Rotational levels of ⁶⁴Zn³⁵Cl up to J = 80

For the ²Σ⁺ state of ⁶⁴Zn³⁵Cl, with electron spin ignored, let ρ = r/(2.156 Å) > 0 be the scaled bond length and z = 1 − 1/ρ. At rotational quantum number J, in cm⁻¹,

H_J = 0.1604(−d²/dρ² + J(J + 1)/ρ²) + V, V = 230600z² − 251000z³ − 192000z⁴ − 1494000z⁵ + 12000000z⁶.

The constant B = 0.1604 belongs to the reduced mass 22.604 u. V was fitted to CCSD(T)/def2-TZVPP energies from 1.96 to 2.55 Å (rms error 2 cm⁻¹ about its unrounded minimum) and made to keep a single well outside that range; the rounded numbers define H_J.

Bound the lowest eigenvalue E(J) for J ≤ 80, and the rotational constant B₀ = 0.1604⟨1/ρ²⟩ of the J = 0 state. All claims are about this model, not about experiment.

Bounds, including the coefficients of linear ones, the range of B₀'s percentage change and any figure marked "at least", are rounded outwards (lower ones down, upper ones up). Gaps and percentages come from the printed numbers.

By Sturm's theorem V ≥ 178500(z − 0.00025)² − 0.05 for all z < 1. The right side is Kratzer's potential, 178500/ρ² − 356910.8/ρ + 178410.7. Its 1/ρ² term joins the centrifugal one, leaving a Coulomb problem at any J. With g = 178500/0.1604 = 1112842.89 and n = ½ + √(g + (J + ½)²),

E(J) ≥ 178500·0.99975²·(1 − g/n²) − 0.05.

At J = 0, n = 1055.413808 and E ≥ 168.9; at J = 80, n = 1058.480691 and E ≥ 1200.3. The curve 178000z², also under V and with its own g = 1109725.69, gives a lower bound β on the next level when n is raised by 1.

Trial functions ρ^p exp(−bρ) have rational moments. For J = 0 take p = 1197.8 and b = 1196, so that (2395.6 − k)⟨zᵏ⁺¹⟩ = (3.6 − 2k)⟨zᵏ⟩ + k⟨zᵏ⁻¹⟩ and ⟨z⟩ = 0.00150, ⟨z²⟩ = 0.000418610, ⟨z³⟩ = 1.186×10⁻⁶, ⟨z⁴⟩ = 5.237×10⁻⁷, ⟨z⁵⟩ = 1.02×10⁻⁹ and ⟨z⁶⟩ = 1.09×10⁻⁹. The kinetic energy is 0.1604·1196²/2394.6 = 95.8151 and ⟨V⟩ = 96.5316 − 0.2976 − 0.1005 − 0.0015 + 0.0131. The sum ε, rounded up below, is an upper bound, and with the variance σ² Temple's lower bound is ε − σ²/(β − ε).

J | Kratzer's bound | p | b | ε | σ² | β | Temple's bound
0 | 168.9 | 1197.8 | 1196 | 191.961 | 29.0 | 505.8 | 191.867
20 | 236.2 | 1197.2 | 1195 | 259.131 | 29.0 | 572.9 | 259.038
40 | 431.1 | 1196.2 | 1193 | 454.023 | 28.9 | 767.4 | 453.930
60 | 753.0 | 1194.9 | 1190 | 775.982 | 28.9 | 1088.5 | 775.889
80 | 1200.3 | 1191.2 | 1184 | 1223.922 | 29.2 | 1534.8 | 1223.827

At J = 80 the gap between the bounds, relative to the rotational energy 1032, is 2.3% with Kratzer's curve (200 ms) and 0.0092% with Temple's (80 ms, given β). Mixing in the powers ρ^(p−2) to ρ^(p+2) gives [1223.895995, 1223.896029], or 3.3×10⁻⁶% (4 ms, given β, p and b), and with ρ^(p−4) to ρ^(p+4) the gap is 9.7×10⁻⁸% (9 ms). Those nine functions give 191.934848 ≤ E(0) ≤ 191.934849, 259.105788 ≤ E(20) ≤ 259.105789, 453.997772 ≤ E(40) ≤ 453.997773, 775.956115 ≤ E(60) ≤ 775.956116 and 1223.896023 ≤ E(80) ≤ 1223.896024.

H_J is linear in λ = J(J + 1), so E is a minimum of linear functions and concave in λ. It lies above the chord from λ = 0 to 6480, and below the line given by the J = 0 trial function, whose ⟨1/ρ²⟩ is 2392²/(2395.6·2394.6). For all 81 values of J at once,

191.934 + 0.159253λ ≤ E(J) ≤ 191.961 + 0.159986λ.

At J = 40 (λ = 1640) this reads 453.10892 ≤ E ≤ 454.33804. The chord loses 0.89 there, against 23 for Kratzer's curve.

B₀ is the slope at λ = 0, so it lies between the slopes of the chords on either side. The operator is just as well defined for the unphysical λ = ±¼. Thirteen functions give E ≥ 191.8948536908 at λ = −¼, E ≤ 191.9348481333 at 0 and E ≥ 191.9748425616 at ¼, so 0.159977713 ≤ B₀ ≤ 0.159977770. Zero-point motion thus changes the rotational constant of ⁶⁴Zn³⁵Cl by −0.2633% to −0.2632%. Dunham's first-order estimate, with ω = 2√(0.1604·230600) and a₁ = −251000/230600 − 2, is B + 3B²(1 + a₁)/ω = 0.15998092, too high by at least 3.1×10⁻⁶.

Concavity also makes the rigid rotor E(0) + B₀λ an upper bound. Its certified excess, beside the usual centrifugal estimate (0.1604²/230600)λ², is:

J | excess | estimate
20 | [0.019698, 0.019725] | 0.0196810
40 | [0.300524, 0.300620] | 0.300080
60 | [1.49716, 1.49738] | 1.49455
80 | [4.69440, 4.69478] | 4.68489

At J = 80 the estimate is too low by at least 0.0095.

Gaps and ratios use the printed bounds unless stated. Intermediate decimals and uncertified values are each rounded from full precision.